Temple and Schur bounds for Fe₄ as a sulfide-bridged chain

Sites 1, 4 are Fe³⁺ (s = 5/2); sites 2, 3 are Fe²⁺ (s = 2). H = Σ J Sᵢ·Sⱼ over 3 bonds (model values, cm⁻¹):
J = 120 on 1–2
J = 100 on 3–4
J = 60 on 2–3
Bound E(S), the lowest energy of total spin S, and find the ground state's spin.

Bounds are rounded outwards (lower ones down, upper ones up), and the squared elements w and the terms of Schur's sum are rounded up. Errors and differences come from the printed numbers.

With S(…) summing spins, H is H₀ = 120 S₁·S₂ + 100 S₃·S₄ plus V = 60 S₂·S₃. If S(1,2) and S(3,4) have spins a and b, H₀ has Kambe's levels ε = 60 a(a+1) + 50 b(b+1) − 1622.5. Also 60 S₂·S₃ ≥ −60×2×(2 + 1) = −360.

By Weyl, a sector's nth level is at least its nth ε − 360; ρ is this bound for n = 2. Its first Kambe state has ⟨H⟩ = η ≥ E, where each bond of V adds J × projection factors × the dot product of the groups it joins. V's squared elements w to other states follow from 6j symbols, and only nonzero ones are listed. Temple gives E ≥ η − Σw/(ρ − η) if η < ρ. The Schur complement gives E ≥ L if L < ρ and Σ w/(ε − 360 − L) ≤ η − L.

S = 0, 5 multiplets: (a, b) = (1/2, 1/2) at ε = −1540, (3/2, 3/2) at −1210, (5/2, 5/2) at −660, (7/2, 7/2) at 110, …
  η = −1540 + 60×(−4/3)×(−4/3)×(−3/4) = −1620, and ρ = −1570.
  To (3/2, 3/2) at −1210: w = 60²×98/9 = 39200
  Temple: E ≥ −1620 − 39200/50 ≥ −2404.0, worse than Weyl's −1900.
  Schur: L = −1794.6 works, as 39200/224.6 ≤ 174.54 ≤ 174.6.

S = 1, 13 multiplets: (a, b) = (1/2, 1/2) at ε = −1540, (1/2, 3/2) at −1390, (3/2, 1/2) at −1360, (3/2, 3/2) at −1210, …
  η = −1540 + 60×(−4/3)×(−4/3)×(1/4) = −4540/3, between −1513.34 and −1513.33, and ρ = −1750.
  To (1/2, 3/2) at −1390: w = 60²×224/81 < 9956
  To (3/2, 1/2) at −1360: w = 60²×224/81 < 9956
  To (3/2, 3/2) at −1210: w = 60²×490/81 < 21778
  Temple fails, as η ≥ ρ.
  Schur: L = −1825.4 works, as 9956/75.4 + 9956/105.4 + 21778/255.4 ≤ 132.05 + 94.46 + 85.28 = 311.79 ≤ 312.06.

S = 2, 18 multiplets: (a, b) = (1/2, 3/2) at ε = −1390, (3/2, 1/2) at −1360, (3/2, 3/2) at −1210, (1/2, 5/2) at −1140, …
  η = −1390 + 60×(−4/3)×(2/15)×(3/4) = −1398, and ρ = −1720.
  To (3/2, 1/2) at −1360: w = 60²×49/9 = 19600
  To (3/2, 3/2) at −1210: w = 60²×28/225 = 448
  To (1/2, 5/2) at −1140: w = 60²×64/25 = 9216
  To (3/2, 5/2) at −960: w = 60²×98/25 = 14112
  Temple fails, as η ≥ ρ.
  Schur: L = −1781.6 works, as 19600/61.6 + 448/211.6 + 9216/281.6 + 14112/461.6 ≤ 318.182 + 2.118 + 32.728 + 30.572 = 383.6 ≤ 383.6. Weyl's −1750 is better.

S = 3, 20 multiplets: (a, b) = (3/2, 3/2) at ε = −1210, (1/2, 5/2) at −1140, (5/2, 1/2) at −1060, (3/2, 5/2) at −960, …
  η = −1210 + 60×(2/15)×(2/15)×(9/4) = −1207.6, and ρ = −1500.
  To (1/2, 5/2) at −1140: w = 60²×28/5 = 20160
  To (5/2, 1/2) at −1060: w = 60²×28/5 = 20160
  To (3/2, 5/2) at −960: w = 60²×64/625 = 368.64
  To (5/2, 3/2) at −910: w = 60²×64/625 = 368.64
  To (5/2, 5/2) at −660: w = 60²×1296/625 < 7465
  Temple fails, as η ≥ ρ.
  Schur: L = −1584.6 works, as 20160/84.6 + 20160/164.6 + 368.64/264.6 + 368.64/314.6 + 7465/564.6 ≤ 238.3 + 122.48 + 1.4 + 1.18 + 13.23 = 376.59 ≤ 377. Weyl's −1570 is better.

Diagonalization certifies −1705.336 ≤ E(0) ≤ −1705.335. Errors from that upper end, relative to η − E ≈ −1620 + 1705.335 = 85.335, with Schur and Ritz keeping the lowest Kambe states exactly:
  Weyl: ≥ −1900 (228%)
  Temple: ≥ −2404.0 (819%)
  1 state: ≥ −1794.6 (105%), ≤ −1620 (100%)
  2 states: ≥ −1707.5 (2.5%), ≤ −1700.5 (5.7%)
  3 states: ≥ −1705.344 (0.011%), ≤ −1705.280 (0.064%)
Second-order perturbation theory, −1620 − 39200/330 ≈ −1738.8, is too low by 39% of η − E.

For other spins Weyl gives E(4) ≥ −1320 from (3/2, 5/2), E(5) ≥ −1020 from (5/2, 5/2), E(6) ≥ −670 from (5/2, 7/2), and no less for the rest. That leaves S = 0, 1 and 2 open. With every sector diagonalized, E(0) ≤ −1705.335 and any other spin has E ≥ −1667.4, so 0 is lowest, by at least 37.935 cm⁻¹.